Forces and potentials from energy bounds for ¹Σg⁺, ³Σu⁺ and ¹Σu⁺ in two electrons on charges 1/2, 1 and 1/2 (line, R = 2 bohr)

Two electrons move in the continuum around fixed point charges: X(1), X(2) and X(3) lie on a line in that order, with spacing R, where R = 2. In atomic units Ĥ = h₁ + h₂ + 1/r₁₂, with h = −∇²/2 − (1/2)/r_X(1) − 1/r_X(2) − (1/2)/r_X(3). Energies omit the Coulomb energy among the centres, 2·(1/2)/2 + (1/4)/4 = 0.5625. The point group is D∞h, of whose rotations about the z axis only multiples of 45° are used to sort the states. In each of the sectors ¹Σg⁺ (totally symmetric), ³Σu⁺ (transforming like z) and ¹Σu⁺, the levels are E₀ ≤ E₁ ≤ …, with each multiplet counted once. What does an enclosure of E₀ prove about the exact state?

Bounds are rounded outwards (lower ones and ρ down, upper ones up), and the factor 2λ + 2c − s is rounded up. Relative widths come from the printed numbers.

Certified lower bounds on the levels of h include −0.9899 (1σg), −0.5438 (1σu), −0.3761 (2σg), −0.2528 (3σg), −0.2241 (2σu) and −0.1292 (3σu). Their sums bound the levels of Ĥ, as the repulsion is positive. Bazley's projection, 1/r₁₂ ≥ (Q r₁₂ Q)⁻¹ with Q spanned by the pairs of 43 orbitals, restores part of it:

sector | some low configurations without repulsion | Bazley's E₀ ≥ | Bazley's E₁ ≥
¹Σg⁺ | (1σg)² −1.9798, 1σg 2σg −1.3660, 1σg 3σg −1.2427 | −1.4413 | −1.0991
³Σu⁺ | 1σg 1σu −1.5337, 1σg 2σu −1.2140, 1σg 3σu −1.1191 | −1.2157 | −1.0899
¹Σu⁺ | 1σg 1σu −1.5337, 1σg 2σu −1.2140, 1σg 3σu −1.1191 | −1.1509 | −1.0899

A normalized ψ of K correlated Gaussians has λ = ⟨Ĥ⟩ and r = (Ĥ − λ)ψ. Even with half its kinetic energy, h is certified to stay above −1.54. So with T the electrons' kinetic energy and any s > 0, Ĥ + c ≥ (T + s)/2 for c = 3.08 + s/2. Given ρ ≤ E₁ and μ ≥ ⟨r|(Ĥ + c)⁻¹|r⟩, the weighted Temple inequality bounds λ − E₀ by ε = μ(ρ + c)/(ρ − λ). Where Bazley's bound on E₀ is closer, ε is the distance to that. The part χ of ψ orthogonal to the exact state lies above ρ and has ⟨χ|Ĥ − E₀|χ⟩ ≤ ε, so ‖χ‖² ≤ b = ε/(ρ − λ) and ⟨χ|T|χ⟩ ≤ τ = 2ε + (2λ + 2c − s)b. By hydrogen's inequality ⟨χ|1/r|χ⟩ ≤ ‖χ‖‖∇χ‖, its 1/r₁₂ is at most √(bτ), and its Σ1/r over both electrons twice that. For an operator A ≥ 0, √⟨A⟩ obeys the triangle inequality, so the exact mean lies between the two values (√⟨ψ|A|ψ⟩ ± √⟨χ|A|χ⟩)², once the larger is divided by 1 − b. Each step is rounded outwards, with μ covering the rounding of λ, and each ± has one more unit in its last digit for the rounding of the root before it.

¹Σg⁺ has ρ = −1.1, s = 1 and c = 3.58. Some smaller bases give:

K | λ | μ | ε | b | τ | √(T in ψ) ± √τ | exact T
32 | −1.42680 | 0.000162 | 0.00123 | 0.00377 | 0.0150 | 0.876 ± 0.124 | [0.56, 1.01]
64 | −1.426866 | 1.38×10⁻⁵ | 0.000105 | 0.000322 | 0.00128 | 0.8759 ± 0.0359 | [0.70, 0.84]
128 | −1.42687112 | 9.93×10⁻⁷ | 0.00000754 | 2.31×10⁻⁵ | 9.16×10⁻⁵ | 0.87593 ± 0.00959 | [0.750, 0.785]

At K = 256 (84 s), λ = −1.42687141 and μ = 1.51×10⁻⁷. Rounding up, ε = 0.00000115, b = 0.00000115/0.32687141 = 3.52×10⁻⁶, τ = 2·0.00000115 + 3.31·3.52×10⁻⁶ = 1.40×10⁻⁵ and √(bτ) = 7.02×10⁻⁶.

A | mean in ψ | its root ± √(bound in χ) | exact mean | relative width
T | 0.767261 | 0.87593 ± 0.00376 | [0.760, 0.774] | 1.8%
1/r₁₂ | 0.453786 | 0.67364 ± 0.00266 | [0.4502, 0.4574] | 1.6%
Σ1/r_X(1) | 0.983952 | 0.99194 ± 0.00376 | [0.976, 0.992] | 1.6%
Σ1/r_X(2) | 1.663967 | 1.28995 ± 0.00376 | [1.654, 1.674] | 1.2%

³Σu⁺ has ρ = −1.09, s = 1 and c = 3.58. Some smaller bases give:

K | λ | μ | ε | b | τ | √(T in ψ) ± √τ | exact T
32 | −1.21349 | 0.000209 | 0.00221 | 0.0179 | 0.0714 | 0.894 ± 0.269 | [0.39, 1.38]
64 | −1.213577 | 1.77×10⁻⁵ | 0.000357 | 0.00289 | 0.0116 | 0.894 ± 0.109 | [0.61, 1.01]
128 | −1.2135837 | 1.43×10⁻⁶ | 0.0000289 | 0.000234 | 0.000933 | 0.8941 ± 0.0307 | [0.74, 0.86]

At K = 256 (86 s), λ = −1.21358422 and μ = 1.91×10⁻⁷. Rounding up, ε = 0.00000385, b = 0.00000385/0.12358422 = 3.12×10⁻⁵, τ = 2·0.00000385 + 3.74·3.12×10⁻⁵ = 0.000125 and √(bτ) = 6.25×10⁻⁵.

A | mean in ψ | its root ± √(bound in χ) | exact mean | relative width
T | 0.79942 | 0.8941 ± 0.0113 | [0.779, 0.820] | 5.1%
1/r₁₂ | 0.288574 | 0.53719 ± 0.00792 | [0.280, 0.298] | 6.2%
Σ1/r_X(1) | 0.96775 | 0.9837 ± 0.0113 | [0.945, 0.991] | 4.8%
Σ1/r_X(2) | 1.33383 | 1.1549 ± 0.0113 | [1.307, 1.361] | 4.0%

¹Σu⁺ has ρ = −1.09, s = 1 and c = 3.58. Some smaller bases give:

K | λ | μ | ε | b | τ | √(T in ψ) ± √τ | exact T
64 | −1.14510 | 3.60×10⁻⁵ | 0.00163 | 0.0296 | 0.118 | 0.870 ± 0.345 | [0.2, 1.6]
128 | −1.145123 | 2.71×10⁻⁶ | 0.000123 | 0.00224 | 0.00892 | 0.8695 ± 0.0946 | [0.60, 0.94]

At K = 256 (90 s), λ = −1.1451239 and μ = 4.03×10⁻⁷. Rounding up, ε = 0.0000183, b = 0.0000183/0.0551239 = 0.000332, τ = 2·0.0000183 + 3.87·0.000332 = 0.00133 and √(bτ) = 0.000665.

A | mean in ψ | its root ± √(bound in χ) | exact mean | relative width
T | 0.75610 | 0.8695 ± 0.0366 | [0.69, 0.83] | 19%
1/r₁₂ | 0.28549 | 0.5343 ± 0.0259 | [0.258, 0.314] | 20%
Σ1/r_X(1) | 0.84199 | 0.9176 ± 0.0366 | [0.77, 0.92] | 18%
Σ1/r_X(2) | 1.34472 | 1.1596 ± 0.0366 | [1.26, 1.44] | 13%

The total energy E is E₀ ∈ [λ − ε, λ] plus the centres' own 0.5625. The virial theorem gives the force on a uniform stretch, −R dE/dR = E + ⟨T⟩:

state | E | E + ⟨T⟩ | dE/dR | the frame tends to
¹Σg⁺ | [−0.8644, −0.8643] | [−0.1044, −0.0903] | [0.0451, 0.0522] | shrink
³Σu⁺ | [−0.6511, −0.6510] | [0.1279, 0.1690] | [−0.085, −0.063] | expand
¹Σu⁺ | [−0.5827, −0.5826] | [0.1073, 0.2474] | [−0.124, −0.053] | expand

The exact means are ordered (with chains of overlapping ones in braces) as follows.
T: {¹Σu⁺, ¹Σg⁺, ³Σu⁺}, where ¹Σg⁺ lies below ³Σu⁺
1/r₁₂: {¹Σu⁺, ³Σu⁺} < ¹Σg⁺
Σ1/r_X(1): ¹Σu⁺ < {³Σu⁺, ¹Σg⁺}
Σ1/r_X(2): {¹Σu⁺, ³Σu⁺} < ¹Σg⁺